Bound states of a waveguide junction with three leads

· · A · B · ·
· · C · D · E
← F G H I J K
· L M · N O P
Q R · · · · ↓
S T · · · · ·
↓ · · · · · ·

A to T are unit squares. Each arrow continues its row or column to infinity. With hard walls, bound the eigenvalues λₙ of −∇² below the continuum.

Bounds are rounded outwards (lower ones down, upper ones up). Gaps and binding energies come from the printed numbers.

The leads are 1 wide, so the continuum's edge is π² = 9.869604. Cutting off the leads and separating these pieces, with Neumann conditions on all sides that aren't entirely wall, can only lower any level that lies below the edge:

piece | size | hard on | levels/π²
AC, BD | 1×2 | left, right, top | too high: 1 + (1/4)² = 17/16
E | 1×1 | left, right, top | too high: 1 + (1/2)² = 5/4
FG | 2×1 | no side | 0 + 0 = 0; (1/2)² + 0 = 1/4; too high: 0 + 1 = 1
H | 1×1 | bottom, top | too high: 0 + 1 = 1
IN | 1×2 | bottom | 0 + (1/4)² = 1/16; 0 + (3/4)² = 9/16; too high: 1 + (1/4)² = 17/16
JO | 1×2 | bottom, top | 0 + (1/2)² = 1/4; too high: 0 + 1 = 1
KP | 1×2 | right | (1/2)² + 0 = 1/4; (1/2)² + (1/2)² = 1/2; too high: (1/2)² + 1 = 5/4
LM | 2×1 | left, right | (1/2)² + 0 = 1/4; too high: 1 + 0 = 1
QRST | 2×2 | left, right | (1/2)² + 0 = 1/4; (1/2)² + (1/2)² = 1/2; too high: 1 + 0 = 1

With ten values below 1, at most ten levels lie there. Hard walls around FGLM (2×2, with 1/2), IJKNOP (3×2, with 13/36 and 25/36) and QRST (2×2, with 1/2) prove at least four.

Cut each lead off. A hard wall at the cut raises the levels. A Robin wall with the coefficient κ = √(t − ε), where t is that lead's threshold, can only lower any level that lies below the energy ε. With ε at the edge, finite elements (Lehmann–Goerisch from below, Ritz from above) bracket the count:

lead kept, in widths | Robin levels ≥ | hard levels ≤ | count | time
0 | 3.153, 3.794, 4.288, 5.541, 7.749, 8.657, 8.822, 8.956, 9.774, 11.38 | 3.302, 4.135, 4.736, 5.882, 8.089, 8.872, 10.50 | 6 to 9 | 0.8 s
1/2 | 3.234, 3.971, 4.517, 5.708, 7.905, 8.835, 9.072, 9.228, 9.847, 11.37 | 3.244, 3.997, 4.556, 5.748, 7.974, 8.858, 9.676, 9.882 | 7 to 9 | 0.9 s
3/2 | 3.239, 3.983, 4.536, 5.727, 7.936, 8.847, 9.225, 9.370, 9.855, 10.79 | 3.240, 3.985, 4.537, 5.729, 7.942, 8.852, 9.336, 9.508, 10.17 | 8 to 9 | 1.2 s

Putting ε at each level gives the lower bounds below, and trial tails that decay at the rate κ give the upper ones. Binding is the edge minus the upper bound.

n | κ | lower | upper | binding/edge | gap/binding
1 | 2.574 | 3.23921 | 3.23925 | 67.2% | 0.00060%
2 | 2.425 | 3.98391 | 3.98404 | 59.6% | 0.0022%
3 | 2.309 | 4.53635 | 4.53640 | 54.0% | 0.00094%
4 | 2.034 | 5.72815 | 5.72821 | 42.0% | 0.0014%
5 | 1.389 | 7.93908 | 7.93946 | 19.6% | 0.020%
6 | 1.009 | 8.84962 | 8.84972 | 10.3% | 0.0098%
7 | 0.7718 | 9.27359 | 9.27375 | 6.04% | 0.027%
8 | 0.6652 | 9.42680 | 9.42697 | 4.48% | 0.038%
9 | 0.03763 | 9.86795 | 9.86818 | 0.014% | 16%

So exactly nine levels lie below the edge, and the hard walls miss one. The maps give the trial probabilities in percent (uncertified), with the sign of ψ, or ± where both signs matter.

n = 1, with under 1% in the leads:
 ·  · <1  · <1  ·  ·
 ·  · <1  ·  1  · <1
 · <1 <1 <1 15 28 10
 · <1 <1  · 10 26 10
<1 <1  ·  ·  ·  ·  ·
<1 <1  ·  ·  ·  ·  ·

n = 2, with 1% in the leads:
  ·   ·  <1   ·  <1   ·   ·
  ·   ·  +1   ·  <1   ·  <1
  · +21 +29  +1  <1  <1  <1
  · +21 +18   ·  <1  <1  <1
 +2  +4   ·   ·   ·   ·   ·
 +1  +1   ·   ·   ·   ·   ·

n = 3, with 1% in the leads:
  ·   ·  <1   ·  <1   ·   ·
  ·   ·  <1   ·  <1   ·  <1
  ·  −2  −4  <1  <1  <1  <1
  ·  ±1  −1   ·  <1  <1  <1
+21 +24   ·   ·   ·   ·   ·
+25 +21   ·   ·   ·   ·   ·

n = 4, with 1% in the leads:
  ·   ·  <1   ·  <1   ·   ·
  ·   ·  <1   ·  +2   ·  −1
  ·  <1  <1  +3 +32  ±8 −17
  ·  <1  <1   · +11  ±7 −18
 <1  <1   ·   ·   ·   ·   ·
 <1  <1   ·   ·   ·   ·   ·

n = 5, with 2% in the leads:
  ·   ·  <1   ·  <1   ·   ·
  ·   ·  +8   ·  <1   ·  <1
  ·  ±5 +35  +9  ±1  <1  +1
  · −24  ±3   ·  −1  −1  <1
 <1  −5   ·   ·   ·   ·   ·
 +4  +1   ·   ·   ·   ·   ·

n = 6, with 1% in the leads:
  ·   ·  <1   ·  +1   ·   ·
  ·   ·  <1   ·  +9   ·  +3
  ·  <1  −1  +5 +21  ±4 +18
  ·  +2  <1   ·  −9 −21  ±1
 <1  +2   ·   ·   ·   ·   ·
 −2  <1   ·   ·   ·   ·   ·

n = 7, with 23% in the leads:
  ·   ·  <1   ·  <1   ·   ·
  ·   ·  −1   ·  <1   ·  +1
  · +14  −4  −2  <1  +2  +4
  ·  ±4  −1   ·  <1  −2  −4
 ±3 −16   ·   ·   ·   ·   ·
+17  ±2   ·   ·   ·   ·   ·

n = 8, with 27% in the leads:
  ·   ·  <1   ·  <1   ·   ·
  ·   ·  −1   ·  +3   ·  −2
  ·  +3  −1  +1  +6 −11  −8
  ·  ±1  <1   ·  <1  ±4 +28
 <1  −2   ·   ·   ·   ·   ·
 +2  <1   ·   ·   ·   ·   ·

n = 9, with 91% in the leads:
 ·  · <1  · <1  ·  ·
 ·  · <1  · <1  · <1
 · +3 ±1 <1 <1 <1 <1
 · −1 −2  · <1 <1 <1
<1 +1  ·  ·  ·  ·  ·
−1 <1  ·  ·  ·  ·  ·